A sum of squares for five Pauli strings on five qubits

Each site has a spin ½ with Pauli matrices X, Y, Z, and a string is a product of these. Enclose the lowest eigenvalue E₀ of
  (a) H = Z₅ − X₂X₃ + X₃Y₅ + Z₄Y₅ − X₁X₃Y₅
  (b) H = 3Z₅ + X₂X₃ − 2X₃Y₅ − 3Z₄Y₅ − 3X₁X₃Y₅
  (c) H = −4Z₅ + X₂X₃ − 2X₃Y₅ − 4Z₄Y₅ − 4X₁X₃Y₅

Bounds are rounded outwards (lower ones down, upper ones up). Percentages come from the rounded numbers as printed.

(a) Giving each term its own lowest eigenvalue, E₀ ≥ −5. The aim is to write the energy as a constant plus squares A†A, whose means cannot be negative. In A†A, two strings with real coefficients leave a cross term only if they commute, and a relative factor i reverses that. Take
  A₁ = 1 + 3X₃Y₅ − X₁ + iX₃X₅ + X₃Z₄
    A₁†A₁ = 13 + 6X₃Y₅ − 2X₁ + 2X₃Z₄ − 6X₁X₃Y₅ + 6Z₅ + 6Z₄Y₅ − 2X₁X₃Z₄
Let W = A₁†A₁, and compare it with the energy term by term:
operator | coefficient in W | in 6H
Z₅ | 6 | 6
X₂X₃ | 0 | −6
X₃Y₅ | 6 | 6
Z₄Y₅ | 6 | 6
X₁X₃Y₅ | −6 | −6
X₁ | −2 | 0
X₃Z₄ | 2 | 0
X₁X₃Z₄ | −2 | 0
1 | 13 | 0
So 6H = W − 13 − 6X₂X₃ + 2X₁ − 2X₃Z₄ + 2X₁X₃Z₄. As ⟨W⟩ ≥ 0 and no string's mean exceeds 1 in size, E₀ ≥ (−13 − 6 − 2 − 2 − 2)/6 = −25/6 ≥ −4.1667.

For an upper bound, take these blocks side by side (unnormalized, with Z = 1 on ↑):
  |↑↑⟩ − |↑↓⟩ − |↓↑⟩ + |↓↓⟩ on sites 1 and 3, with ⟨X₃⟩ = −1, ⟨X₁X₃⟩ = 1
  |↑⟩ − |↓⟩ on site 2, with ⟨X₂⟩ = −1
  −3i|↓↑⟩ + 4|↓↓⟩ on sites 4 and 5, with ⟨Y₅⟩ = 24/25, ⟨Z₅⟩ = −7/25, ⟨Z₄Y₅⟩ = −24/25
A term's mean is the product of its parts' means in the blocks. This gives ⟨H⟩ = −7/25 − (−1)·(−1) + (−1)·(24/25) − 24/25 − 24/25 = −4.16.

Hence −4.1667 ≤ E₀ ≤ −4.16, a gap of 0.16% of the trial energy's depth below the spectrum's mean (at 0). Numerically (uncertified) E₀ ≈ −4.16228, so the lower bound has 66% of the slack.

(b) Term by term, E₀ ≥ −12. Take
  A₁ = 2 − 9X₃Y₅ + 3X₁ − 3iX₃X₅ + 3X₃Z₄
    A₁†A₁ = 112 − 36X₃Y₅ + 12X₁ + 12X₃Z₄ − 54X₁X₃Y₅ + 54Z₅ − 54Z₄Y₅ + 18X₁X₃Z₄
Let W = A₁†A₁:
operator | in W | in 18H
Z₅ | 54 | 54
X₂X₃ | 0 | 18
X₃Y₅ | −36 | −36
Z₄Y₅ | −54 | −54
X₁X₃Y₅ | −54 | −54
X₁ | 12 | 0
X₃Z₄ | 12 | 0
X₁X₃Z₄ | 18 | 0
1 | 112 | 0
So 18H = W − 112 + 18X₂X₃ − 12X₁ − 12X₃Z₄ − 18X₁X₃Z₄. Thus E₀ ≥ (−112 − 18 − 12 − 12 − 18)/18 = −86/9 ≥ −9.5556.

For an upper bound, take these blocks side by side:
  |↑↑⟩ + |↑↓⟩ + |↓↑⟩ + |↓↓⟩ on sites 1 and 3, with ⟨X₃⟩ = ⟨X₁X₃⟩ = 1
  |↑⟩ − |↓⟩ on site 2, with ⟨X₂⟩ = −1
  −2i|↑↑⟩ + 3|↑↓⟩ on sites 4 and 5, with ⟨Y₅⟩ = ⟨Z₄Y₅⟩ = 12/13, ⟨Z₅⟩ = −5/13
This gives ⟨H⟩ = 3·(−5/13) − 1 − 2·(12/13) − 3·(12/13) − 3·(12/13) = −124/13 ≤ −9.5384.

Hence −9.5556 ≤ E₀ ≤ −9.5384, a gap of 0.18% of the trial energy's depth below the spectrum's mean (at 0). Numerically E₀ ≈ −9.5440, so the lower bound has 67% of the slack.

(c) Term by term, E₀ ≥ −15. Take
  A₁ = 2 − 5X₁X₃Y₅ + X₁ + 2iX₁X₃X₅ + 2X₁X₃Z₄
    A₁†A₁ = 38 − 20X₁X₃Y₅ + 4X₁ + 8X₁X₃Z₄ − 10X₃Y₅ − 20Z₅ − 20Z₄Y₅ + 4X₃Z₄
Let W = A₁†A₁:
operator | in W | in 5H
Z₅ | −20 | −20
X₂X₃ | 0 | 5
X₃Y₅ | −10 | −10
Z₄Y₅ | −20 | −20
X₁X₃Y₅ | −20 | −20
X₁ | 4 | 0
X₁X₃Z₄ | 8 | 0
X₃Z₄ | 4 | 0
1 | 38 | 0
So 5H = W − 38 + 5X₂X₃ − 4X₁ − 8X₁X₃Z₄ − 4X₃Z₄. Thus E₀ ≥ (−38 − 5 − 4 − 8 − 4)/5 = −59/5 = −11.8.

For an upper bound, take these blocks side by side:
  |↑↑⟩ + |↑↓⟩ + |↓↑⟩ + |↓↓⟩ on sites 1 and 3, with ⟨X₃⟩ = ⟨X₁X₃⟩ = 1
  |↑⟩ − |↓⟩ on site 2, with ⟨X₂⟩ = −1
  3|↑↑⟩ + 2i|↑↓⟩ on sites 4 and 5, with ⟨Y₅⟩ = ⟨Z₄Y₅⟩ = 12/13, ⟨Z₅⟩ = 5/13
This gives ⟨H⟩ = −4·(5/13) − 1 − 2·(12/13) − 4·(12/13) − 4·(12/13) = −153/13 ≤ −11.7692.

Hence −11.8 ≤ E₀ ≤ −11.7692, a gap of 0.26% of the trial energy's depth below the spectrum's mean (at 0). Numerically E₀ ≈ −11.7703, so the lower bound has 96% of the slack.